Stability against breakup of charges (+3, −2, −1, −1) of masses (10, 3, 1.5, 1)

Four point charges move in continuous three-dimensional space, with H = Σ pᵢ²/2mᵢ + Σᵢ<ⱼ qᵢqⱼ/rᵢⱼ and ħ = 1. Particles 1 to 4 have charges +3, −2, −1, −1 and masses 10, 3, 1.5, 1. E is the bottom of the spectrum, at zero total momentum. Labels such as 12 name groups of particles. Is there a bound state, and by how much?

All bounds are rounded outwards (lower ones down, upper ones up). Percentages come from the printed numbers and, except the first trial function's, are rounded down.

By the HVZ theorem the continuum starts at the lowest breakup into two fragments. A trial energy proves binding only against lower bounds on those. A fragment with no attraction counts as 0, and a pair with attraction −g/r and ν = 1/mᵢ + 1/mⱼ has −g²/(2ν). Triples are bounded below by a verified local energy (Barta) or by their pairs. Upper bounds come from Gaussians or from their own breakups. Rounded outwards:
12: g = 6, ν = 13/30, energy [−41.53847, −41.53846]
13: g = 3, ν = 23/30, energy [−5.86957, −5.86956]
14: g = 3, ν = 1.1, energy [−4.09091, −4.09090]
123: [−42.35680, −42.25934], at least 1.7% below its pair 12
124: [−42.12224, −42.01812], at least 1.1% below its pair 12
134: [−8.14704, −8.12728], at least 38% below its pair 13

The breakups are:
fragments | their charges | energy
123 + 4 | 0, −1 | [−42.35680, −42.25934]
124 + 3 | 0, −1 | [−42.12224, −42.01812]
12 + 34 | +1, −2 | [−41.53847, −41.53846]
134 + 2 | +1, −2 | [−8.14704, −8.12728]
13 + 24 | +2, −3 | [−5.86957, −5.86956]
14 + 23 | +2, −3 | [−4.09091, −4.09090]
234 + 1 | −4, +3 | 0
The lowest is 123 + 4.

A first trial function is exp(−Σ aᵢⱼrᵢⱼ²), with a₁₂ = 54, a₁₃ = 0.50, a₁₄ = 0.014 and the rest zero. Its kinetic energy is (3/2)Σaν ≈ (3/2)(54 × 13/30 + 0.50 × 23/30 + 0.014 × 1.1) ≈ 35.7. Each ⟨1/r⟩ is √(8/(πΩ)), where Ω is the pair's resistance in a network of conductances aᵢⱼ: Ω₁₂ = 0.01852, Ω₁₃ = 2.000, Ω₁₄ = 71.43, Ω₂₃ = 2.019, Ω₂₄ = 71.45, Ω₃₄ = 73.43. The potential energy is −6 × 11.73 − 3 × 1.128 − 3 × 0.1888 + 2 × 1.123 + 2 × 0.1888 + 0.1862 ≈ −71.5. The total, about −35.8, is 15% short of −42.35680.

Sums of such Gaussians, with every aᵢⱼ locally optimized as a random search adds terms, under a growing cap on their widths, give in ball arithmetic the upper bounds U. Margins are relative, and rounded down.
Gaussians | U | margin below −42.35680 | below −42.25934 (no proof) | seconds
1 | −35.820 | −15.5% | −15.3% | 0.06
3 | −41.853 | −1.19% | −0.962% | 0.2
8 | −42.184 | −0.408% | −0.179% | 0.7
20 | −42.25153 | −0.249% | −0.0185% | 1.4
60 | −42.25849 | −0.233% | −0.00202% | 3.0
200 | −42.25916 | −0.231% | −4.26×10⁻⁴% | 11

The best U stays 1.8×10⁻⁴ above the fragments' upper bound, with ⟨r₃₄⟩ = 52 in the last trial state. So no binding is found, though these bounds don't exclude it. A separate splitting of H into triples gives E ≥ −42.41, so the binding energy is at most 0.151.